Exactly solvable pieces for the spin-5/2 Heisenberg model on the J₁–J₂ square lattice, J = (1, 1/2)

Spins 5/2 sit on the infinite J₁–J₂ square lattice. Its 2D cell has one site (A), and A(1,0) is A shifted by (1,0) cells. Each cell's four bonds form two symmetry classes:
class 1, J₁ = 1: A–A(1,0), A–A(0,1) (first neighbours, making a connected net)
class 2, J₂ = 1/2: A–A(1,1), A–A(1,−1) (second neighbours, making separate nets)
H = Σ J Sᵢ·Sⱼ counts each bond once, with ħ = 1. Bound the ground-state energy per site, e.

Decimal bounds are rounded outwards (lower ones down, upper ones up). Gaps and percentages come from the printed numbers.

Let cₖ be the mean of ⟨S·S⟩ over class k. The classes have 2 and 2 bonds per site, so e = 2c₁ + c₂. An operator inequality on a small piece, averaged over its symmetry copies, constrains c₁ and c₂ in any state. Minimizing e under such constraints gives a lower bound. A piece's sites are numbered as listed, and a sum of spins shares its letter with its quantum number.

Single bonds allow −35/4 ≤ c₁, c₂ ≤ 25/4, so e ≥ −105/4, with the optimum c = (−35/4, −35/4).

Stars.
(a) On the four-arm star {A, A(1,0), A(−1,0), A(0,1), A(0,−1)}, K = S₂+S₃+S₄+S₅ and T = S₁+K give S₁·K = (1/2)T(T+1) − (1/2)K(K+1) − 35/8, with minimum −55/2 at (K, T) = (10, 15/2) (next −25 at (9, 13/2), then −45/2 at (8, 11/2)). Its four bonds of class 1 give 4c₁ ≥ −55/2, which the last optimum's −35 violates.
(b) On the eight-arm star {A, A(1,0), A(−1,0), A(0,1), A(0,−1), A(1,1), A(1,−1), A(−1,1), A(−1,−1)}, K = S₂+…+S₉ and T = S₁+K give S₁·K = (1/2)T(T+1) − (1/2)K(K+1) − 35/8, with minimum −105/2 at (K, T) = (20, 35/2) (next −50 at (19, 33/2), then −95/2 at (18, 31/2)). Its bonds 1–2, 1–3, 1–4, 1–5 (class 1) and 1–6, 1–7, 1–8, 1–9 (class 2) give 4c₁ + 4c₂ ≥ −105/2, which the last optimum's −70 violates.
By (a) and (b), e = (1/4)(4c₁) + (1/4)(4c₁ + 4c₂) ≥ −55/8 − 105/8 = −20, now at c = (−55/8, −25/4).

Simplices.
(c) On the tetrahedron {A, A(1,0), A(0,−1), A(1,−1)}, T = S₁+S₂+S₃+S₄ gives S₁·S₂ + S₁·S₃ + S₁·S₄ + S₂·S₃ + S₂·S₄ + S₃·S₄ = (1/2)T(T+1) − 35/2, with minimum −35/2 at T = 0 (next −33/2 at 1, then −29/2 at 2). Its bonds 1–2, 1–3, 2–4, 3–4 (class 1) and 1–4, 2–3 (class 2) give 4c₁ + 2c₂ ≥ −35/2, which the last optimum's −40 violates.
By (c), e = (1/2)(4c₁ + 2c₂) ≥ −35/4, now at c = (−15/16, −55/8).

Complete multipartite pieces.
(d) On the square {A, A(1,1), A(1,0), A(0,1)} (opposite corners first), K = S₁+S₂, L = S₃+S₄ and T = K+L give K·L = (1/2)T(T+1) − (1/2)L(L+1) − (1/2)K(K+1), with minimum −30 at (K, L, T) = (5, 5, 0) (next −29 at (5, 5, 1)). Its four bonds of class 1 give 4c₁ ≥ −30, which the last optimum's −15/4 satisfies.
They gain nothing, as c = (−15/16, −55/8) still satisfies all 4 inequalities kept for these pieces. The others aren't listed here.

Pieces with weighted inner bonds gain nothing, as c = (−15/4, −5/4) has the same energy and satisfies the earlier ones and all 258 inequalities kept for these pieces, which aren't listed here.

Trial states give upper bounds.
Put A up, reversing with each step along the second axis. Then 1 of 2 and 2 of 2 bonds are antiparallel, so c = (0, −25/4) and e ≤ −25/4 = −6.25.
On each antiparallel bond of class 1, with i up and j down, now apply exp(−2iθ SˣᵢSʸⱼ), and write s = sin θ, u = cos θ. These gates commute, and a partner of spin S shortens a site's mean spin by u^(2S). Summing 2S over a site's partners gives m = 10. With g = uᵐ⁻¹, a gated bond's ⟨S·S⟩ is multiplied by gᵢgⱼ + s(gᵢ + gⱼ), and any other's by u^(2S) for each partner that its ends don't share:
  c₁ = −(25/8)u¹⁸ + (25/8)u²⁰ − (25/4)su⁹
  c₂ = −(25/4)u²⁰
At s = 0.1, c ≈ (−0.6259, −5.6524) and e ≤ −6.9042.
Or isolate the tetrahedron {A, A(1,1), A(1,0), A(0,1)}, repeated by (2,0) and (0,2). Rotation-averaged ground states make all other bonds vanish. On {A, A(1,1), A(1,0), A(0,1)}, K = S₁+S₂, L = S₃+S₄ and T = K+L give K·L + (1/2)S₃·S₄ + (1/2)S₁·S₂ = (1/2)T(T+1) − (1/4)L(L+1) − (1/4)K(K+1) − 35/4, with minimum −95/4 at (K, L, T) = (5, 5, 0). So e ≤ (−95/4)/4 = −95/16 = −5.9375.

Each row keeps the pieces above it, except in the last column. Gaps run from the exact fractions above to the −6.9042 of the gated state, relative to its magnitude.
pieces added | inequalities kept for these pieces (the strongest for each left side) | e ≥ | gap | e ≥ from these and single bonds
single bonds | 4 | −26.2500 | 280% | −26.2500
stars | 7 | −20.0000 | 190% | −20.0000
simplices | 1 | −8.7500 | 27% | −8.7500
complete multipartite pieces | 4 | −8.7500 | 27% | −16.0000
pieces with weighted inner bonds | 258 | −8.7500 | 27% | −8.7500
The last column also rests on:
  4c₁ + 4c₂ ≥ −34, from equal weights on the square pyramid {A, A(1,0), A(−1,0), A(0,1), A(0,−1)}
  24c₁ + 12c₂ ≥ −105, from weights 7 (2–3, 2–4, 3–4) and 5 (1–2, 1–3, 1–4) on the tetrahedron {A, A(1,0), A(0,1), A(1,1)}
  for complete multipartite pieces, e = (1/4)(4c₁) + (1/4)(4c₁ + 4c₂) ≥ −15/2 − 17/2 = −16
  for pieces with weighted inner bonds, e = (1/12)(24c₁ + 12c₂) ≥ −35/4
Of the inequalities kept in all rows together, 264 aren't printed above, as no bound in the table needs them.

So −8.7500 ≤ e ≤ −6.9042. With e ≤ −6.9042, single bonds and the lettered inequalities force −6.875 ≤ c₁ ≤ 0.923.

Varying J₂ alone also uses:
  4c₂ ≥ −55/2, from equal weights on the four-arm star {A, A(1,1), A(1,−1), A(−1,1), A(−1,−1)}
  8c₁ + 2c₂ ≥ −85/2, from weights 2 (1–2, 1–3, 1–4, 1–5) and 1 (2–3, 4–5) on the bow tie {A, A(1,0), A(0,−1), A(−1,0), A(0,1)}
  24c₁ + 19c₂ ≥ −595/4, from weights 7 (1–2, 1–3, 1–4, 1–5) and 5 (3–4, 3–5, 4–5) on the 5-site piece {A, A(−1,−1), A(1,0), A(0,1), A(1,1)}
  31c₁ + 16c₂ ≥ −545/4, from weights 5 (1–2, 3–4, 5–6) and 4 (1–3, 1–4, 1–5, 1–6, 2–3, 2–4, 2–5, 2–6) on the 6-site piece {A, A(1,0), A(0,1), A(1,1), A(0,−1), A(1,−1)}
The bound is then a broken line:
J₂ | optimal c | e ≥
0 to 1/4 | (−55/8, 25/4) | −55/4 + (25/2)J₂
1/4 to 1/2 | (−25/4, 15/4) | −25/2 + (15/2)J₂
1/2 to 16/31 | (−15/4, −5/4) | −15/2 − (5/2)J₂
16/31 to 19/24 | (−167/164, −1073/164) | −167/82 − (1073/82)J₂
19/24 to 2 | (−145/192, −55/8) | −145/96 − (55/4)J₂